The mass polarization in the lowest ²S° level of Fe²³⁺, from bounds on energies

Fe²³⁺ has three electrons around a clamped point nucleus of charge Z = 26. In the continuum, H = Σᵢ(pᵢ²/2 − 26/rᵢ) + Σᵢ<ⱼ 1/rᵢⱼ hartree. The sector ²S° has spin 1/2, L = 0 and odd parity, with multiplets at E₁ ≤ E₂ ≤ …. Enclose the mean of A = Σᵢ<ⱼ pᵢ·pⱼ in the exact state at E₁.

Bounds, including those on the percentage change in the shift, are rounded outwards (lower ones down, upper ones up). Widths and that change come from the printed bounds.

Let E(s) be the lowest ²S° level of H + sA. Using the exact state as a trial function for it gives E(s) ≤ E₁ + s⟨A⟩. So an upper bound on E₁ and a lower bound on E(s) confine ⟨A⟩, from below if s > 0 and from above if s < 0. With 300 Gaussians exp(−Σ aᵢⱼ rᵢ·rⱼ) times u·(v × w), with u, v and w linear in the rᵢ, projected on ²S°, E₁ ≤ −198.0098087. That state has ⟨A⟩ = 1.380, which isn't a bound. A separate calculation gives E₁ ≥ −198.010 and E₂ ≥ −183.250.

With T the kinetic energy, (Σpᵢ)² ≥ 0 gives A ≥ −T, and Σ(pᵢ − pⱼ)² ≥ 0 gives A ≤ 2T. The virial theorem has ⟨T⟩ = −E₁, so for free −198.010 ≤ ⟨A⟩ ≤ 396.020.

Temple's inequality for H + sA needs a lower bound ρ on its second level. The kinetic energy T + sA is at least (1 − s)T for s > 0, and (1 − 2|s|)T for s < 0. By dilation, −183.250 divided by the same factor will do. It sinks to −198.0098087 at s = 0.075 and s = −0.037, which limits the steps. We reoptimize the Gaussians for each s, and use the form of the inequality that weights the residual by inverse kinetic energy, in ball arithmetic. The sixth column is the width of E(s)'s enclosure divided by the size of s.
s | ρ | E(s) ≤ | E(s) ≥ | ⟨A⟩ | width per step | seconds
−0.02 | −190.886 | −198.0646065 | −198.0646936 | ≤ 2.75 | 0.0044 | 15
−0.005 | −185.102 | −198.0183986 | −198.0184226 | ≤ 1.723 | 0.0048 | 17
−0.002 | −183.986 | −198.0128384 | −198.0128598 | ≤ 1.526 | 0.011 | 17
−0.0005 | −183.434 | −198.0105155 | −198.0105358 | ≤ 1.4542 | 0.041 | 17
0.0005 | −183.342 | −198.0091358 | −198.0091559 | ≥ 1.3056 | 0.040 | 18
0.002 | −183.618 | −198.0073194 | −198.0073404 | ≥ 1.234 | 0.011 | 17
0.005 | −184.171 | −198.0045966 | −198.0046197 | ≥ 1.037 | 0.0046 | 18
0.02 | −186.990 | −198.0090775 | −198.0091187 | ≥ 0.03 | 0.0021 | 16

The best steps are 0.0005 and −0.0005, so 1.3056 ≤ ⟨A⟩ ≤ 1.4542, a width of 0.075% of the kinetic energy. At s = 0 the same inequality gives E₁ ≥ −198.0098297, a width of only 2.1×10⁻⁵. The upper bounds at s = 0 and ±0.02 bend as −68s², so a step costs about 68|s| + 2.1×10⁻⁵/|s|. That is least at |s| = 5.6×10⁻⁴, where the two sides add up to 0.15, against the actual 0.15.

To first order a nucleus of mass M shifts the level by ⟨(Σpᵢ)²⟩/2M = (−E₁ + ⟨A⟩)/M. With −198.0098297 ≤ E₁ ≤ −198.0098087, the numerator lies in [199.31, 199.47]. In this level, 2p²3p at large Z, the momenta are proved to be parallel on average, which adds 0.659 to 0.735% to the shift that reduced masses alone would give.